A dilute three-dimensional Bose gas with a hard core and two repulsive steps

Spinless bosons fill space, with ħ = mass = 1 and a pair potential v(r) that is infinite for r < 0.1, 25 up to r = 0.3, 16 up to r = 1 and 0 beyond. We bound the ground-state energy per particle, e, in the thermodynamic limit, at the densities n = 0.0002, n = 10⁻⁸, n = 2×10⁻¹⁰ and n = 2×10⁻¹⁶.

Bounds on e are rounded outwards (lower ones down, upper ones up), and the gaps between them come from the printed numbers. Each k² is rounded down.

Solve ∇²f = vf outwards, with sinh(κr)/r and cosh(κr)/r, κ = √v: κ = 5 gives f′/f = 3.232 at r = 0.3 and κ = 4 gives f′/f = 3.007 at r = 1. Matching 1 − a/r gives the scattering length a = 3.007/4.007 = 0.7504. Energies marked * are in units of the dilute limit, 2πna.

Dyson's lemma. If −∇²f + vf = k²f has f > 0 and f′ ≥ 0 up to R, then integrating along rays in the other particles' Voronoi cells gives H ≥ k²X/2, where X counts the particles with a neighbour within R. The others form a packing, so their share is at most √2/(nR³) (Hales), and e ≥ k²(1 − share)/2.

From above, take such an f with f′(b) just above 0, scaled to 1 from b on. Its product over pairs has e = (n/2)∫g(v − ½∇²ln f) (Jackson–Feenberg). The bracket is nonnegative, and as f ≤ 1 the pair distribution obeys g ≤ f²/(1 − h)², with h = n∫(1 − f²). So e ≤ e₂/(1 − h)², where e₂ = (n/2)∫(f′² + vf²).

Quantity | n = 0.0002 | n = 10⁻⁸ | n = 2×10⁻¹⁰ | n = 2×10⁻¹⁶
na³ | 0.0000845 | 4.23×10⁻⁹ | 8.45×10⁻¹¹ | 8.45×10⁻¹⁷
R | 24 | 640 | 2600 | 260000
k² | 0.000172 | 8.6×10⁻⁹ | 1.28×10⁻¹⁰ | 1.28×10⁻¹⁶
packed share | 0.512 | 0.5395 | 0.402 | 0.402
e* ≥ | 0.0445 | 0.0419 | 0.0405 | 0.0405
b | 8 | 200 | 800 | 80000
h | 0.02534 | 0.000756 | 0.000242 | 2.42×10⁻⁶
e₂* | 1.12451 | 1.0045 | 1.00113 | 1.0000
e* ≤ | 1.1838 | 1.0061 | 1.0017 | 1.0001

Cells (Lieb–Yngvason). In Neumann cells of side ℓ, keep a share η of the kinetic energy, with gap Δ = ηπ²/(2ℓ²), and turn the rest into UX, with U = (1 − η)k²/2. In the constant state |0⟩ of p particles, let q be the chance that a pair is within R, and q₀ ≤ 1 its value without walls. Then ⟨X⟩ ≥ x = p(q/q₀)(1 − (1 − q₀)^(p−1)), and counting pairs gives ⟨X²⟩/⟨X⟩ ≤ w = min(p, p(p − 1)q[2 + (p − 2)(4q₀ + (p − 3)q)]/x). Since X ≥ X|0⟩⟨0|X/⟨X⟩, the cell's energy Eₚ is at least the smaller root of E² − (Δ + Uw)E + ΔUx, and E₁ = 0. If Eₚ ≥ μp − c up to a p at which Eₚ ≥ μp, superadditivity extends that to all p, and e ≥ μ − c/(nℓ³). The tables show a few p, and their x, w and Eₚ* use unrounded inputs.

n = 0.0002: ℓ = 22, R = 9.1, k² = 0.00349 and η = 0.45 give Δ* = 4.87, U* = 1.02 and q = 0.1770. Take μ* = 0.2598.
p | 2 | 4 | 6
x | 0.3541 | 1.557 | 2.966
w | 2.000 | 4.000 | 6.000
Eₚ* | 0.2642 | 0.9674 | 1.560
Eₚ* − μ*p | −0.2554 | −0.0718 | 0.0012
The worst of all p ≤ 6 is p = 1, so e* ≥ 0.2598 − 0.2598/2.1296, which certifies 0.137.

n = 10⁻⁸: ℓ = 790, R = 170, k² = 4.61×10⁻⁷ and η = 0.22 give Δ* = 36.9, U* = 3.81 and q = 0.03236. Take μ* = 0.6893.
p | 2 | 4 | 9 | 13
x | 0.06471 | 0.3723 | 2.016 | 4.036
w | 2.000 | 2.502 | 5.231 | 9.250
Eₚ* | 0.2054 | 1.157 | 5.528 | 8.987
Eₚ* − μ*p | −1.1732 | −1.6002 | −0.6757 | 0.0261
The worst of all p ≤ 13 is p = 4, so e* ≥ 0.6893 − 1.6002/4.93039, which certifies 0.364.

n = 2×10⁻¹⁰: ℓ = 3500, R = 560, k² = 1.28×10⁻⁸ and η = 0.18 give Δ* = 76.9, U* = 5.57 and q = 0.01423. Take μ* = 0.9607.
p | 2 | 4 | 9 | 17 | 24
x | 0.02847 | 0.1679 | 0.9654 | 3.411 | 6.538
w | 2.000 | 2.203 | 3.268 | 6.831 | 12.12
Eₚ* | 0.1386 | 0.8132 | 4.564 | 14.54 | 23.07
Eₚ* − μ*p | −1.7828 | −3.0296 | −4.0823 | −1.7919 | 0.0132
The worst of all p ≤ 24 is p = 9, so e* ≥ 0.9607 − 4.0823/8.575, which certifies 0.484.

n = 2×10⁻¹⁶: ℓ = 620000, R = 39000, k² = 3.79×10⁻¹⁴ and η = 0.058 give Δ* = 790, U* = 18.9 and q = 0.0009704. Take μ* = 1.580.
p | 2 | 24 | 48 | 115 | 182
x | 0.001941 | 0.5295 | 2.137 | 12.00 | 29.14
w | 2.000 | 2.569 | 4.302 | 15.64 | 37.31
Eₚ* | 0.03506 | 9.551 | 38.37 | 203.3 | 396.1
Eₚ* − μ*p | −3.12494 | −28.369 | −37.47 | 21.6 | 108.54
The worst of all p ≤ 182 is p = 48, so e* ≥ 1.580 − 37.47/47.6656, which certifies 0.793.

Result | n = 0.0002 | n = 10⁻⁸ | n = 2×10⁻¹⁰ | n = 2×10⁻¹⁶
e* ≥, cells reoptimized for Temple's Ux(Δ − Uw)/(Δ − Ux) | 0.105 | 0.328 | 0.463 | 0.791
best gap/upper bound | 88% | 64% | 52% | 21%